Consistent marginals for a spin-½ chain with XXZ, X and Z terms

Each site n ∈ ℤ has a spin ½, with Pauli matrices Xₙ, Yₙ, Zₙ, and

H = Σₙ [−XₙXₙ₊₁Zₙ₊₂ − 1.5 (Xₙ + Zₙ)].

Bound the ground-state energy per site, e, by requiring a cluster's density matrix to look translation invariant.

Gaps and percentages come from the printed, rounded numbers, unless stated otherwise.

On sites 1, 2, 3, sharing each term equally among its copies gives

K = −X₁X₂Z₃ − (1/2) (X₁ + X₂ + X₃ + Z₁ + Z₂ + Z₃),

whose translates add up to H. The lowest of the 8 levels of K is −2.7681. The lowest is a root of 4λ⁴ − 36λ² + 41. So e ≥ −2.769 (bounds are verified and rounded outwards). Averaged over translations, the true state has the same reduced density matrix (marginal) on sites 1, 2 and on 2, 3, and minimizing ⟨K⟩ under that condition raises the bound to −2.544. To see what matters, each row below requires one more operator to have the same mean on all its copies in the cluster. Each was picked for its gain and simplicity, from up to 13 tried at that step.

operator | copies' means in the previous optimal density matrix | e ≥ | part of the full gain so far
Xₙ | 0.92, 0.92, 0.38 | −2.614 | 69%
ZₙXₙ₊₁ | 0.37, 0.60 | −2.545 | 99.6%

The multipliers of these conditions add terms that cancel between translates. Rounded, they give the certificate

K′ = −X₁X₂Z₃ − 0.58 X₁ + 0.47 X₂ − 1.39 X₃ − 0.5 Z₁ − 0.5 Z₂ − 0.5 Z₃ − 0.43 Z₁X₂ + 0.43 Z₂X₃.

The lowest of the 8 levels of K′ is −2.5448. So e ≥ −2.545. The full −2.544 uses all the conditions, in a separate certificate.

On sites 1…4, equal shares give −2.636, and equal marginals on 1, 2, 3 and on 2, 3, 4 give −2.528.

operator | copies' means in the previous optimal density matrix | e ≥ | part of the full gain so far | lost if only this row is dropped (from unrounded values)
XₙXₙ₊₁ | 0.80, 0.64, 0.29 | −2.545 | 84% | 10%
Zₙ | 0.662, 0.596, 0.588, 0.664 | −2.535 | 94% | 9%
ZₙZₙ₊₁ | 0.385, 0.406, 0.387 | −2.528 | 100% | 6%

Rounded, the multipliers of these conditions give

K″ = −0.5 X₁X₂Z₃ − 0.5 X₂X₃Z₄ − 0.38 X₁ − 0.37 X₂ − 0.37 X₃ − 0.38 X₄ + 0.09 Z₁ − 1.08 Z₂ − 0.84 Z₃ + 0.33 Z₄ + 0.67 X₁X₂ − 0.95 X₂X₃ + 0.28 X₃X₄ − 0.2 Z₁Z₂ + 0.53 Z₂Z₃ − 0.33 Z₃Z₄.

The lowest of the 16 levels of K″ is −2.5296. So e ≥ −2.530. The last row's −2.528 uses the multipliers before rounding, in a separate certificate.

Matrix-product states of bond dimension χ give e ≤ −2.5013 (χ = 2) and −2.51077 (χ = 4 to 32). The best product state found has −2.49045, so the correlation energy is about 0.02032. The table's three lower bounds impose no condition, equal means for the terms of H, and equal marginals. The gap from the third to −2.51077 is given relative to the correlation energy.

cluster | states | no condition | terms of H | marginals | gap | time
1, 2, 3 | 8 | −2.769 | −2.613 | −2.544 | 164% | 0.3 s
1…4 | 16 | −2.636 | −2.547 | −2.528 | 85% | 0.02 s
1…5 | 32 | −2.578 | −2.530 | −2.5123 | 7.5% | 0.04 s
1…6 | 64 | −2.558 | −2.523 | −2.51109 | 1.6% | 0.2 s
1…7 | 128 | −2.549 | −2.51881 | −2.51096 | 0.94% | 2 s

Hence −2.51096 ≤ e ≤ −2.51077. The lower bound comes from the marginals on sites 1…7, by a separate certificate that is not printed. On sites 1…7, operators outside H close 98% of the gap left at −2.51881.

uncertified mean | optimum on 3 spins | on 7 | trial state
XₙXₙ₊₁Zₙ₊₂ | 0.486 | 0.415 | 0.414
Xₙ | 0.761 | 0.763 | 0.763
Zₙ | 0.610 | 0.635 | 0.635
ZₙXₙ₊₁ | 0.528 | 0.496 | 0.496

The optimum has entropy 0.03 bits on sites 1, 2, 3 but 0.12 on 1, 2, a drop that no translation-invariant state can have. On 1…7 the drop is 0.036 bits.

With coefficient g on O = Zₙ, equal marginals within sites 1…6 and freshly optimized trial states with χ ≤ 16 give:

g | e ≥ | e ≤ | product state | gap | ⟨O⟩ at the optimum | in the trial state
−0.375 | −1.89682 | −1.89617 | −1.86718 | 2.2% | 0.450 | 0.450
−0.75 | −2.07824 | −2.07766 | −2.05070 | 2.2% | 0.516 | 0.517
−1.5 | −2.51109 | −2.51077 | −2.49045 | 1.6% | 0.635 | 0.635
−2.25 | −3.02553 | −3.02538 | −3.00879 | 0.90% | 0.733 | 0.734
−3 | −3.605646 | −3.605603 | −3.588270 | 0.25% | 0.810 | 0.810